Boundary terms in a cluster bound for the t–J model on the Cairo pentagonal lattice at n = 3/4

Spin-½ electrons move on an infinite two-dimensional lattice with sites A, B, C, D, E and F in each cell, and the operators c are projected so that no site is doubly occupied. Each cell's bonds, with the far end's cell offset in brackets, are of two types:
  α: A–C, A–E, B–D, B–E, B–F(1,0), D–A(1,0), B–C(0,1), F–A(0,1)
  β: C–D, E–F
Coordination numbers are 4 for A and B, and 3 for C, D, E and F.

  H = Σ_bonds [−t T_ij + J(S_i·S_j − (1/4) n_i n_j)],

with T_ij = Σ_σ (c†_iσ c_jσ + h.c.), n_i = n_i↑ + n_i↓ and S_i the spin at i. Here t = −1 and J = 0.5. There are n = 3/4 electrons per site, or 9/2 per cell, and e is the ground-state energy per site.

Take the cluster B00 D00 A10 B10 E10 F10 A11 C11, with sites numbered 1 to 8 in that order. Sites are named by position, so B10 is site B of cell (1,0). Which equalities between the means of equivalent operators raise its lower bound on e most, starting from equal weights?

Bounds are rounded outwards (lower ones down, upper ones up). Gaps and percentages come from the printed numbers.

Averaging a ground state over the lattice's symmetries keeps its energy and gives equivalent terms equal means. The equivalent sites are A ~ B and C ~ D ~ E ~ F. So if a cluster operator h has the same total coefficient, for each type of term, as one cell of H − μ Σ n_i, then 6e − 4.5μ = ⟨h⟩, which is at least the lowest level λ of h over all sectors of particle number and Sᶻ. Each bound has its own best μ, and a cluster's means refer to a mixture of the lowest states of h with the right density. The cluster has the bonds α 12 16 23 35 45 48 67 78, β 56. Equal weights give
  h = (T_12 + T_16 + T_23 + T_35 + T_45 + T_48 + T_67 + T_78) + 2 T_56 + 0.5(S_1·S_2 + S_1·S_6 + S_2·S_3 + S_3·S_5 + S_4·S_5 + S_4·S_8 + S_6·S_7 + S_7·S_8) − 0.125(n_1 n_2 + n_1 n_6 + n_2 n_3 + n_3 n_5 + n_4 n_5 + n_4 n_8 + n_6 n_7 + n_7 n_8) + S_5·S_6 − 0.25 n_5 n_6 − μ[0.5(n_1 + n_3 + n_4 + n_7) + (n_2 + n_5 + n_6 + n_8)],
and e ≥ −1.0403 at μ ≈ 0.65. The largest sector has 560 states. Some of the means that should agree are (uncertified)
  S_1·S_2 −0.320, S_1·S_6 −0.153;
  n_1 n_2 0.557, n_1 n_6 0.486;
  n_2 0.801, n_5 0.699.

Upper bounds come from trial states. Uncorrelated sites, filled at random, have energy −15/128. A Fermi sea with one fixed spin direction on each site in a tripled cell (a net spin of 0.21 per site, densities that differ by up to 0.47 on equivalent sites) gives e ≤ −0.5963. Separate strips holding 9/10 of the bonds, in matrix-product states of bond dimension 120, give e ≤ −0.8045. A gap is the distance from a lower bound to −0.8045, relative to the energy −15/128 + 0.8045 ≈ 0.6873 gained over the uncorrelated sites.

If operators O₁ and O₂ are equivalent in the lattice, a multiple of O₁ − O₂ may be added to h, and the best one forces ⟨O₁⟩ = ⟨O₂⟩. Below, operators are averaged over the permutations generated by (1 3)(4 7)(5 6) and (1 4)(2 8)(3 7)(5 6). We write S_ij = ½ c†_i σ c_j + h.c. (σ being the Pauli matrices). For the five types of operator whose means disagree most, among simple ones on up to three orbitals, imposing just the most violated relation gives
  n_2 T_13 − n_5 T_34, with mean 0.288: e ≥ −1.0197;
  T_13 − T_17, with mean 0.237: e ≥ −1.0249;
  S_1·S_23 − S_1·S_67, with mean 0.181: e ≥ −1.0231;
  S_1·S_6 − S_1·S_2, with mean 0.167: e ≥ −1.0145;
  S_5·S_34 − S_2·S_13, with mean 0.164: e ≥ −1.0243.
Each step below makes such trials and keeps the best, reoptimizing all coefficients. An arrow is a translation, and ~ another symmetry.
step | O₁ | O₂ | their sites | ⟨O₁⟩, ⟨O₂⟩ before | both after | lower bound | its rise as a share of the starting gap
1 | S_1·S_6 | S_1·S_2 | B00 F10 ~ B00 D00 | −0.153, −0.320 | −0.240 | −1.0145 | 11%
2 | n_1 T_67 | n_1 T_23 | B00 F10 A11 ~ B00 D00 A10 | −0.319, −0.472 | −0.391 | −1.0081 | 2.7%
3 | n_1 n_2 n_3 | n_1 n_6 n_7 | B00 D00 A10 ~ B00 F10 A11 | 0.316, 0.290 | 0.304 | −1.0032 | 2.1%
4 | n_1 S_6·S_7 | n_1 S_2·S_3 | B00 F10 A11 ~ B00 D00 A10 | −0.113, −0.122 | −0.118 | −1.0013 | 0.8%
5 | S_1·S_3 | S_1·S_7 | B00 A10 ~ B00 A11 | −0.067, −0.073 | −0.071 | −1.0013 | 0%
6 | T_16 | T_12 | B00 F10 ~ B00 D00 | −0.444, −0.447 | −0.445 | −1.0011 | 0.1%

Steps 2, 3, 4 and 5 bring in operators that h did not contain. Rounded to three decimals, the final certificate, at μ = 0.775, adds to h
  0.241(S_1·S_6 − S_1·S_2) + 2.721(n_1 T_67 − n_1 T_23) + 2.165(n_1 n_2 n_3 − n_1 n_6 n_7) + 2.354(n_1 S_6·S_7 − n_1 S_2·S_3) + 0.245(S_1·S_3 − S_1·S_7) + 0.416(T_16 − T_12).
With 0, 1, 2, … electrons the lowest levels are about 0.00, −3.55, −5.69, −7.80, −9.09, −9.494, −9.494, −9.08, −8.51. The proved minimum gives e ≥ [−9.4941 + 0.775 × 4.5]/6 = −1.0011.

Optimizing the weights of H's terms imposes 4 relations and gives −1.0032. Whole families add to that:
family | more relations | lower bound | share of that gap closed
+ n_k S_i·S_j | 2 | −1.0008 | 1.2%
+ S_k·S_ij | 2 | −1.0013 | 1.0%
+ n_k T_ij | 2 | −1.0019 | 0.7%
+ T_ij | 1 | −1.0020 | 0.6%
+ n_i n_j | 1 | −1.0023 | 0.5%
+ n_k n_i n_j | 1 | −1.0023 | 0.5%
+ the families on up to two orbitals together | 3 | −1.0017 | 0.8%
+ the families on up to three orbitals together | 10 | −1.0006 | 1.3%
The single families' largest mismatches at the optimized weights are n_1 S_6·S_7 −0.112 against n_1 S_2·S_3 −0.124; S_2·S_13 −0.237 against S_5·S_34 −0.267; n_5 T_34 0.284 against n_2 T_13 0.251; T_17 0.318 against T_13 0.287; n_1 n_3 0.513 against n_1 n_7 0.501; n_1 n_2 n_3 0.309 against n_1 n_6 n_7 0.297.
The family S_i·S_j, with one relation, gains next to nothing alone and has no row. The last row took 0.4 s from a warm start, and the six chosen relations reach 99% of its gain over their starting point.

The gap 0.1961 of the best bound splits among the terms of H by the difference of their uncertified means:
term | coefficient per site | mean in the bound | in the best trial state | part of the gap
T_ij on α bonds | 4/3 | −0.445 | −0.330 | 0.153
S_i·S_j on α bonds | 2/3 | −0.233 | −0.133 | 0.067
n_i n_j on α bonds | −1/6 | 0.513 | 0.527 | −0.002
T_ij on β bonds | 1/3 | −0.356 | −0.370 | −0.005
S_i·S_j on β bonds | 1/6 | −0.150 | −0.252 | −0.017
n_i n_j on β bonds | −1/24 | 0.545 | 0.555 | −0.0004

Result: −1.0006 ≤ e ≤ −0.8045, a gap of 29%. The lower bound comes from adding the families on up to three orbitals together, by a separate certificate that is not shown. The best mean-field energy found, −0.5963, is too high by 0.2082 to 0.4043.